Quantum Max Cut on a graph with 12 vertices and 24 edges

On 12 qubits, hᵢⱼ = (1 − SWAPᵢⱼ)/2 projects on a singlet. Bound the top eigenvalue λ of Σ hᵢⱼ over the 24 edges 1–2, 1–5, 1–11, 2–3, 2–4, 2–5, 3–4, 3–8, 4–5, 4–6, 5–6, 6–7, 7–8, 7–9, 7–11, 7–12, 8–9, 8–10, 8–11, 9–10, 9–12, 10–11, 10–12, 11–12.

Bounds are rounded outwards (lower ones down, upper ones up). Percentages come from the printed bounds, and the share of λ that the matching achieves is rounded down.

Any state's score bounds λ from below. A maximum cut, {1,4,5,7,8,10,12} | {2,3,6,9,11}, misses 1–5, 2–3, 4–5, 7–8, 7–12, 8–10, 10–12, and scores 17/2 as a product state. Singlets on the matching 1–5, 2–4, 3–8, 6–7, 9–12, 10–11 leave 1/4 on the other edges, and score 6 + 18/4 = 10.5.

From above, a star of d edges has Σh ≤ (d+1)/2, so the positive parts of 2⟨h⟩ − 1 form a fractional matching. Its dual, yᵢ + yⱼ ≥ 1 with y = 1/2 on every vertex, gives λ ≤ (24 + 6)/2 = 15.

Squares of Hermitian operators are nonnegative, and expand by h² = h and {hᵢⱼ, hᵢₖ} = (hᵢⱼ + hᵢₖ − hⱼₖ)/2. Images are under the 6 symmetries generated by (1 3)(4 5)(8 11)(9 12) and (2 5)(3 6)(7 8)(10 12).
  (6 − 3(h₁,₁₁ + h₁₀,₁₁ + h₁₁,₁₂) − (h₇,₁₁ + h₈,₁₁))² = 36 − 15(h₁,₁₁ + h₁₀,₁₁ + h₁₁,₁₂) − 6(h₇,₁₁ + h₈,₁₁) − 1.5(h₁,₇ + h₁,₈ + h₇,₁₀ + h₇,₁₂ + h₈,₁₀ + h₈,₁₂) − 4.5(h₁,₁₀ + h₁,₁₂ + h₁₀,₁₂) − 0.5h₇,₈, weight 8, 3 images
  (8 − 4h₁,₁₁ − 2(h₇,₁₁ + h₈,₁₁) − 3(h₁₀,₁₁ + h₁₁,₁₂))² = 64 − 28h₁,₁₁ − 16(h₇,₁₁ + h₈,₁₁) − 22.5(h₁₀,₁₁ + h₁₁,₁₂) − 4(h₁,₇ + h₁,₈) − 6(h₁,₁₀ + h₁,₁₂) − 2h₇,₈ − 3(h₇,₁₀ + h₇,₁₂ + h₈,₁₀ + h₈,₁₂) − 4.5h₁₀,₁₂, weight 4, 3 images
  (3 − 2(h₁,₂ + h₁,₅ + h₂,₅))² = 9 − 6(h₁,₂ + h₁,₅ + h₂,₅), weight 39, 3 images
  (3 − 2(h₉,₁₀ + h₉,₁₂ + h₁₀,₁₂))² = 9 − 6(h₉,₁₀ + h₉,₁₂ + h₁₀,₁₂), weight 30
The weighted sum is ≥ 0, with constant 3×8×36 + 3×4×64 + 3×39×9 + 30×9 = 2955. Dropping non-edges, each coefficient of −h should reach 234:
  1–2, 1–5, 2–3, 3–4, 4–6, 5–6: 39×6 = 234
  1–11, 3–8, 6–7: 8×15 + 4×28 = 232, short by 2 each
  2–4, 2–5, 4–5: 39×6 = 234
  7–8, 7–11, 8–11: 8×0.5 + 2×8×6 + 4×2 + 2×4×16 = 236
  7–9, 7–12, 8–9, 8–10, 10–11, 11–12: 8×1.5 + 8×15 + 4×3 + 4×22.5 = 234
  9–10, 9–12, 10–12: 8×4.5 + 4×4.5 + 30×6 = 234
Since h ≤ 1, λ ≤ (2955 + 6)/234 < 12.6539.

Diagonalization certifies 11.82701 ≤ λ ≤ 11.82702. Measured from the lower end, the stars are 27% off and these squares 7.0%. At level k of a hierarchy, a semidefinite program finds the best sum of squares of degree-k polynomials in Paulis or swaps:
  Pauli level 1 (16 moments): λ ≤ 16.1251, 36% off
  swap level 1 (286 moments): λ ≤ 12.1569, 2.8% off
  Pauli level 2 (286 moments, 0.3 s): λ ≤ 11.9655, 1.2% off
  swap level 1 plus products of two edges (1767 moments, 7 s): λ ≤ 11.82702, <0.001% off

Uncertified ⟨h⟩ at swap level 1 (in brackets, the top eigenstate), for one edge of each symmetry class: 0.50 (0.47) on 1–2, 0.68 (0.64) on 1–11, 0.49 (0.50) on 2–4, 0.40 (0.42) on 7–8, 0.49 (0.47) on 7–9, 0.50 (0.50) on 9–10. The relaxation puts 17.505 on the 55 pairs within {1…5,7…12}, where a total spin ≥ 1/2 allows (11 − 1)(11 + 3)/8 = 17.5. That constraint with its symmetry images gains almost nothing.

Total spin 6 scores 0. For each lower total spin S, the top eigenvalue, and its bound from swap level 1 with ⟨hS²⟩ = S(S+1)⟨h⟩ imposed:
  S = 5, irrep [11,1], dimension 12 − 1 = 11: x/2 ≈ 3.422, where x⁴ − 19x³ + 130x² − 376x + 381 = 0; bound 3.515
  S = 4, irrep [10,2], dimension 66 − 12 = 54: 6.184; bound 6.527
  S = 3, irrep [9,3], dimension 220 − 66 = 154: 8.528; bound 8.881
  S = 2, irrep [8,4], dimension 495 − 220 = 275: 10.247; bound 10.621
  S = 1, irrep [7,5], dimension 792 − 495 = 297: 11.357; bound 11.742
  S = 0, irrep [6,6], dimension 924 − 792 = 132: 11.827; bound 12.151
Only S = 0 has a bound reaching λ.

By the printed squares alone, the matching achieves 10.5/12.6539 ≥ 82.9% of λ.